Casimir inequalities for the spin-(½, 1) Heisenberg cross-coupled ladder

Each cell n ∈ ℤ has spins aₙ and bₙ of lengths ½ and 1 (ħ = 1), and

H = Σₙ [4 (aₙ·aₙ₊₁ + bₙ·bₙ₊₁ + aₙ·bₙ₊₁ + bₙ·aₙ₊₁) + 3 aₙ·bₙ].

Bound the ground-state energy per cell, e, in exact rationals by adding angular momenta.

Bounds and percentage ranges are rounded outwards (lower ends down, upper ends up), but a fraction's decimal after ≈ is rounded to the nearest. The gap and percentages come from the printed bounds.

Averaged over n, let x = ⟨aₙ·aₙ₊₁⟩, y = ⟨bₙ·bₙ₊₁⟩, z = ⟨aₙ·bₙ⟩ and u = ⟨aₙ·bₙ₊₁ + bₙ·aₙ₊₁⟩/2, so that e = 4x + 4y + 3z + 8u. A block here is two groups of spins, with one coupling inside each and one between them. The pairs in a group of total length A add up to [A(A + 1) − Σs(s + 1)]/2, and groups of lengths A ≥ B have a scalar product in [−B(A + 1), AB]. A block's lowest level, averaged over its images under the lattice's symmetries, is a linear inequality on the means, and a linear program combines these.

Single bonds give x ≥ −3/4, y ≥ −2, z ≥ −1 and u ≥ −1, so e ≥ −3 − 8 − 3 − 8 = −22.

Blocks of three spins:
- With a₁ + b₁ of length ½ or 3/2, 3 a₂·(a₁ + b₁) + a₁·b₁ is at least −9/4 − 1 = −13/4 or −15/4 + 1/2 = −13/4, so 3x + z + 3u ≥ −13/4 (the last optimum had −25/4).
- b₂·(b₁ + b₃) ≥ −1×(2 + 1), so y ≥ −3/2 (was −2).
- (b₁ + a₂ + b₂)² ≥ 3/4 (spin ½ or more) puts its three pairs' sum at or above (3/4 − 2×2 − 3/4)/2, so y + z + u ≥ −2 (was −4).
- a₂·(b₁ + b₃) ≥ −½×(2 + 1), so u ≥ −3/4 (was −1).
Then e = (4/3)(3x + z + 3u) + (7/3)y + (5/3)(y + z + u) + (7/3)u ≥ −13/3 − 7/2 − 10/3 − 7/4 = −155/12 ≈ −12.9167. An optimal point is x = −5/12, y = −3/2, z = 1/4, u = −3/4.

Blocks of four spins:
- a₂·(a₁ + b₁ + a₃) ≥ −½×(2 + 1), so 2x + u ≥ −3/2 (was −19/12).
- a₂·(b₁ + a₃ + b₃) ≥ −½×(5/2 + 1), so x + 2u ≥ −7/4 (was −23/12).
- With a₂ + b₂ of length ½ or 3/2, (b₁ + b₃)·(a₂ + b₂) + 2 a₂·b₂ is at least −3/2 − 2 = −7/2 or −9/2 + 1 = −7/2, so y + z + u ≥ −7/4 (was −2).
- b₂·(b₁ + a₃ + b₃) ≥ −1×(5/2 + 1), so 2y + u ≥ −7/2 (was −15/4).
Then e = (7/6)(2x + u) + (5/3)(x + 2u) + 3(y + z + u) + (1/2)(2y + u) ≥ −7/4 − 35/12 − 21/4 − 7/4 = −35/3 ≈ −11.6667. An optimal point is x = −5/12, y = −17/12, z = 1/3, u = −2/3.

Blocks of five spins:
- With a₂ + b₂ of length ½ or 3/2, 3 (a₂ + b₂)·(b₁ + a₃ + b₃) + 7 a₂·b₂ is at least −21/4 − 7 = −49/4 or −63/4 + 7/2 = −49/4, so 3x + 6y + 7z + 9u ≥ −49/4 (was −161/12).
- a₂·(a₁ + b₁ + a₃ + b₃) ≥ −½×(3 + 1), so x + u ≥ −1 (was −13/12).
- b₂·(a₁ + b₁ + a₃ + b₃) ≥ −1×(3 + 1), so y + u ≥ −2 (was −25/12).
Then e = (3/7)(3x + 6y + 7z + 9u) + (19/7)(x + u) + (10/7)(y + u) ≥ −21/4 − 19/7 − 20/7 = −303/28 ≈ −10.8214. An optimal point is x = −1/4, y = −5/4, z = 11/28, u = −3/4.

Blocks of six spins:
- With a₂ + b₂ of length ½ or 3/2, 3 (a₂ + b₂)·(a₁ + b₁ + a₃ + b₃) + 8 a₂·b₂ is at least −6 − 8 = −14 or −18 + 4 = −14, so 3x + 3y + 4z + 6u ≥ −7 (was −52/7).
Then e = (3/4)(3x + 3y + 4z + 6u) + (7/4)(x + u) + (7/4)(y + u) ≥ −21/4 − 7/4 − 7/2 = −21/2 = −10.5. An optimal point is x = −1/2, y = −3/2, z = 1/2, u = −1/2.

All two-group blocks of up to six among seven consecutive spins (ordered a₁, b₁, a₂, …), with 10 unknowns, stay at −21/2.

From above, take products of blocks in which two groups at full length are coupled to their least total spin. The projection theorem gives the moments, and a bond between blocks has their product. Periods of 1, 2, 3 and 4 cells were searched.
- Single spins, repeated every two cells: point a₁, b₁ up and a₂, b₂ down. Then x = −1/4, y = −1, z = 1/2 and u = −1/2, so e ≤ −15/2 = −7.5.
- Pairs: nothing lower was found.
- Up to four spins, repeated every four cells: couple a₁ + b₁ + b₃ (spin 5/2) with a₂ to total spin 2, pointing up, so that, for example, ⟨a₁·a₂⟩ = −7/20, ⟨b₁·a₂⟩ = −7/10, ⟨aᶻ₁⟩ = 7/15, ⟨bᶻ₁⟩ = 14/15 and ⟨aᶻ₂⟩ = −1/3; couple b₂ + a₄ + b₄ (spin 5/2) with a₃ to total spin 2, pointing down, so that, for example, ⟨a₃·a₄⟩ = −7/20, ⟨b₂·a₃⟩ = −7/10, ⟨aᶻ₄⟩ = −7/15, ⟨bᶻ₂⟩ = −14/15 and ⟨aᶻ₃⟩ = 1/3. Then x = (−2×7/20 − 1/9 − 49/225)/4 = −463/1800, y = −196/225, z = (2×1/2 + 2×14/45)/4 = 73/180 and u = (−4×7/10 − 4×98/225)/8 = −511/900, so e ≤ −1411/180 ≈ −7.8389.

Numerically, weighted clusters of 10 spins certify e ≥ −10.096 (2 s for the best cluster tried), and a matrix-product state of bond dimension 32 certifies e ≤ −9.811 (0.9 s). The gap between the rational bounds −21/2 and −1411/180 is 2.66, about 27% of |e| ≈ 9.811. By the numerical bounds, the rational lower bound's own error is 15 to 26% of that gap.

The matrix-product state has x = −0.3142, y = −1.2568, z = 0.5000 and u = −0.6284 (uncertified). Its excess over −21/2, which includes its own error, is the sum of each inequality's slack times its multiplier:

inequality | slack | multiplier | product
3x + 3y + 4z + 6u ≥ −7 | 0.5166 | 3/4 | 0.3875
x + u ≥ −1 | 0.0574 | 7/4 | 0.1005
y + u ≥ −2 | 0.1148 | 7/4 | 0.2009

These products, from the rounded means, add up to 0.6889.

With coupling J on the x, y and u bonds, e = Jx + Jy + 3z + 2Ju. Other blocks then matter too:
- With b₁ + a₂ + b₂ of length ½, 3/2 or 5/2, 3 a₁·(b₁ + a₂ + b₂) + b₁·a₂ + b₁·b₂ + a₂·b₂ is at least −9/4 − 2 = −17/4, −15/4 − 1/2 = −17/4 or −21/4 + 2 = −13/4, so 3x + y + 4z + 4u ≥ −17/4.

J | optimal x, y, z, u | e ≥
0 to 3/2 | −5/24, −9/8, −1, 3/8 | −3 − (7/12)J
3/2 to 9/4 | −1/2, −17/12, −3/8, 1/24 | −9/8 − (11/6)J
9/4 to 12 | −1/2, −3/2, 1/2, −1/2 | 3/2 − 3J